Error bounds on the kinetic energy of tropothione

Tropothione, C₇H₆S, is the planar ring C(S)–CH–CH–CH–CH–CH–CH, numbered 1 to 7 in that order, with S8 on C1. The ring atoms lie on a circle in the yz plane, with z pointing from its centre to C1 and numbers increasing from +z towards +y, and outside bonds are radial. Its bonds, and their symmetric copies, are C1–C2 = 1.45, C2–C3 = 1.37, C3–C4 = 1.43, C4–C5 = 1.37, C1–S8 = 1.68 and C–H = 1.09 Å. Ĥ is the Coulomb Hamiltonian of 8 π electrons (56 more are frozen) in 8 orbitals: π₁² π₂² π₃² π₄² of Hartree–Fock (RHF) in cc-pVDZ, and the 4 virtual π combinations closest to the STO-3G space. Its rounded integrals define a finite-basis problem, not the continuum one. Energies are in mEh, with totals counted from E(RHF) = −666.065 Eh. The Fock levels are π₁ −523, π₂ −423 (26% on C1), π₃ −406 (27% each on C3 and C6), π₄ −283 (49% on S8), π₅ 114 (32% on C1), π₆ 124 (24% each on C2 and C7), π₇ 384 (28% on C1) and π₈ 390 (26% each on C4 and C5). Percentages are uncertified weights of orbitals on atoms and, below, of vectors in excitations i → a of the RHF determinant (only the largest are listed).

ψ is the lowest of 900 ¹A₁ states (in C₂v), and A is the kinetic energy, ½Σp² over the 8 active electrons (in Eh). Operators are projected on these states. Enclose ⟨A⟩ in ψ from the means E, a and standard deviations σ, Δ of Ĥ, A in trial states φ: configuration interaction truncated by excitation rank. A sharp floor under the second level may be used. Bounds are rounded outwards. Widths are taken from the printed bounds; other table entries, intermediate steps and diagnostics use unrounded values.

As an exception, ratios quoted in the text come from the printed numbers. Bounds on sin θ are rounded up, and the worst-case cos θ down.

The one-electron matrix of A has the rounded eigenvalues 0.879, 1.001, 1.002, 1.328, 1.841, 2.151, 2.303, 2.469. Filling the unrounded ones from either end with 4 pairs gives A₋ = 8.41 ≤ A ≤ A₊ = 17.53. Shell by shell, RHF gives 2×0.892 (π₁) + 2×1.084 (π₂) + 2×1.001 (π₃) + 2×1.381 (π₄) ≈ 8.72. The determinant's Δ² = 2×0.260² (π₄ → π₅) + 2×0.208² (π₂ → π₅) + 2×0.101² (π₄ → π₇) + 2×0.0838² (π₁ → π₅) + 2×0.0441² (π₂ → π₇) + … ≈ 0.514², and its σ² = 256² is 5.3% π₄² → π₅², 5.3% π₂ π₃ → π₅ π₆ and 5.1% π₃² → π₆². The second ¹A₁ level (65% π₄ → π₅), rounded down, is β = 123. A verified Cholesky factorization of Ĥ − β plus a rank-one term proves that only ψ lies below it (this step needs the whole matrix, and is not timed below).

Write ψ = φ cos θ + χ sin θ, with χ ⊥ φ. Any admixture of levels above β adds to the spread of φ's energy, so (Temple, Eckart) tan θ ≤ σ/(β − E), which for CISD is 99.67/(123 + 82.7): at worst, sin θ = 0.4361 and cos θ = 0.8998. If B ⪰ 0 has mean b in φ, Cauchy–Schwarz gives ⟨B⟩ ≥ ⟨ψ|B|φ⟩²/b ≥ (b cos θ − Δ sin θ)²/b for a positive bracket (Weinhold). Here a = 8.875 and Δ = 0.7437. For B = A − 8.41 the bracket is 0.465×0.8998 − 0.7437×0.4361 = 0.094, so ⟨A⟩ ≥ 8.41 + 0.094²/0.465 ≈ 8.42. For B = 17.53 − A the bracket is 8.655×0.8998 − 0.7437×0.4361 = 7.463, so ⟨A⟩ ≤ 17.53 − 7.463²/8.655 ≈ 11.10.

The same steps for each trial state, with the milliseconds taken to find it, give:
φ | dimension | ms | E | σ | a | Δ | sin θ ≤ | lower | upper
RHF | 1 | <0.1 | 0.0 | 256 | 8.716 | 0.514 | 0.902 | A₋ | 16.26
CISD | 81 | 0.5 | −82.7 | 99.7 | 8.875 | 0.744 | 0.437 | 8.42 | 11.10
CISDT | 289 | 4 | −84.2 | 94.6 | 8.876 | 0.745 | 0.416 | 8.43 | 10.93
CISDTQ | 611 | 21 | −90.6 | 23.4 | 8.920 | 0.811 | 0.109 | 8.75 | 9.20
CISDTQ5 | 819 | 61 | −90.7 | 19.5 | 8.920 | 0.812 | 0.0911 | 8.77 | 9.14
CISDTQ56 | 891 | 78 | −90.9 | 2.58 | 8.923 | 0.816 | 0.0121 | 8.902 | 8.944

The RHF value, 8.71598, is first excluded by CISDTQ, and CISDTQ56 proves that correlation in this space raises ⟨A⟩ by 0.186 to 0.229 Eh. The width at CISDTQ56 is 20% of 0.207, the distance from RHF's 8.716 to the uncertified true 8.923.

Diagonalization (uncertified) gives E₀ = −90.90 and ⟨A⟩ = 8.9226, and locates the slack. For some of the trial states, the table compares the bound on sin θ that an exact E₀ would allow with the true value, and then shows what the error χ is made of and how much it changes ⟨A⟩:
φ | E − E₀ | Eckart's √((E − E₀)/(β − E₀)) | true sin θ | χ | cosine of χ and (A − a)φ | linear term, sin 2θ ⟨χ, Aφ⟩ | ⟨A⟩ − a
CISD | 8.2 | 0.20 | 0.097 | 55% quadruples | 0.13 | 0.018 | 0.047
CISDT | 6.7 | 0.18 | 0.080 | 80% quadruples | 0.20 | 0.024 | 0.046
CISDTQ | 0.27 | 0.036 | 0.012 | 51% 6-fold excitations | 0.10 | 0.0020 | 0.0029
CISDTQ5 | 0.17 | 0.029 | 0.0091 | 93% 6-fold excitations | 0.11 | 0.0016 | 0.0021
CISDTQ56 | 0.0022 | 0.0033 | 0.00088 | 50% 7-fold excitations | 0.019 | 2.8×10⁻⁵ | 3.4×10⁻⁵

At CISDT, the bound on sin θ is 5.2 times the truth: it allows for an error only 214 above E₀, while the root-mean-square excitation is 1190. For CISDT, (A − a)φ is 63% doubles and χ mainly quadruples, and taking the two as parallel overstates the linear term 5.0-fold.

With CISDTQ56's sin θ ≤ 0.0121, other observables are bounded too:
observable | range | RHF | a | Δ | lower | upper
dipole moment μ_z, Σqz over all charges q, about the centre of nuclear charge (in D) | [−51, 51] | −5.8 | −4.32 | 8.27 | −4.53 | −4.11
occupation of π₅, the number of electrons in that orbital | [0, 2] | 0 | 0.093 | 0.370 | 0.084 | 0.103